A wire network of four cells at flux 3/8 per square

· 1 1 2 ·
2 3 2 2 ·
2 2 2 2 4
2 2 · · ·

Equal digits mark the unit squares of one cell, and thin wires follow the cells' outlines. With f = 3/8 flux quanta per square, bound the lowest eigenvalue λ of (−i d/ds − a)², where a is the vector potential along a wire and junctions are Kirchhoff. In a superconductor, λ sets the Little–Parks shift of Tc.

Bounds are rounded outwards (lower ones down, upper ones up). Percentages come from the printed bounds.

From the picture's lower left corner, the junctions are at A(3, 4), B(1, 3), C(2, 3), D(4, 2), E(4, 1). A ring of length P whose flux is δ from an integer costs at least (2πδ/P)². Share out each wire's kinetic energy among rings:

cells enclosed | wires | P | flux | level | share | share×level ≥
1 | AB AC BC | 6 | 3/4 | π²/144 | 3/10 | 0.0205
2 | AC AD BC′ BE DE | 18 | 15/4 | π²/1296 | 1/10 | 0.0007
3 | BC BC′ | 4 | 3/8 | 9π²/256 | 1/10 | 0.0346
4 | DE DE′ | 4 | 3/8 | 9π²/256 | 1/10 | 0.0346
2, 3, 4 | AC AD BC BE DE′ | 18 | 9/2 | π²/324 | 3/5 | 0.0182
1, 2, 3, 4 | AB AD BE DE′ | 18 | 21/4 | π²/1296 | 3/10 | 0.0022

No wire's shares may exceed 1 in all, and each wire collects share×level from every ring through it. The phase θ is for later.

wire | cells beside it | ℓ | θ = 2πf∫x dy | share used | cost per probability
AB | 1 | 3 | −3π/4 | 3/5 | 0.0205 + 0.0022 = 0.0227
AC | 1, 2 | 2 | −9π/4 | 1 | 0.0205 + 0.0007 + 0.0182 = 0.0394
AD | 2 | 3 | −6π | 1 | 0.0007 + 0.0182 + 0.0022 = 0.0211
BC | 1, 3 | 1 | 0 | 1 | 0.0205 + 0.0346 + 0.0182 = 0.0733
BC′ | 2, 3 | 3 | 3π/4 | 1/5 | 0.0007 + 0.0346 = 0.0353
BE | 2 | 9 | 3π/2 | 1 | 0.0007 + 0.0182 + 0.0022 = 0.0211
DE | 2, 4 | 1 | −3π | 1/5 | 0.0007 + 0.0346 = 0.0353
DE′ | 4 | 3 | −15π/4 | 1 | 0.0346 + 0.0182 + 0.0022 = 0.0550

The cheapest wire bounds the whole, so λ ≥ 0.0211, set by AD and BE. From above, London's trial state has constant modulus. If its phase winds (1, 4, 0, 0) times around the cells, its loop currents 2πj obey Kirchhoff's equations, with lengths as resistances and winding − flux as the source:

6j₁ − 2j₂ − j₃ = 1 − 3/4
−2j₁ + 18j₂ − 3j₃ − j₄ = 4 − 15/4
−j₁ − 3j₂ + 4j₃ = −3/8
−j₂ + 4j₄ = −3/8

Thus j ≈ (0.02548, −0.00354, −0.09004, −0.09464), and Σj×(right side) ≈ 0.07474. Times 4π², over the total length 25, this gives λ ≤ 0.1181. The windings (1, 5, 0, 0) give the next-lowest value, 0.2182.

Solving on each wire gives an exact count. The levels below k² number Σ⌊kℓ/π⌋ plus the negative pivots of the Hermitian matrix with diagonal Σ cot kℓ and off-diagonals −Σexp(iθ)/sin kℓ.

Here every kℓ is below π, so only the pivots count.

k | pivots, A to E | count
0.2617 | 3.73, 4.20, 2.71, 4.72, 0.0068 | 0
0.2618 | 3.73, 4.20, 2.70, 4.72, −0.0034 | 1

The count gives 0.068486 ≤ λ ≤ 0.068540. The rings reach 31% of that upper bound, and London's exceeds it by 72%.

The three methods at this and other fields:

flux f | rings' bound, best shares | λ | London's bound | windings
1/12 | 0.00338 | 0.0137 to 0.0138 | 0.0152 | (0, 1, 0, 0)
1/6 | 0.0135 | 0.0420 to 0.0421 | 0.0606 | (0, 2, 0, 0)
1/4 | 0.0304 | 0.0653 to 0.0654 | 0.126 | (1, 3, 0, 0)
1/3 | 0.0169 | 0.0764 to 0.0765 | 0.128 | (1, 4, 0, 0)
3/8 | 0.0223 | 0.068486 to 0.068540 | 0.119 | (1, 4, 0, 0)
5/12 | 0.0262 | 0.0797 to 0.0798 | 0.161 | (1, 5, 0, 0)
1/2 | 0.0377 | 0.0808 to 0.0809 | 0.213 | (1, 5, 0, 1)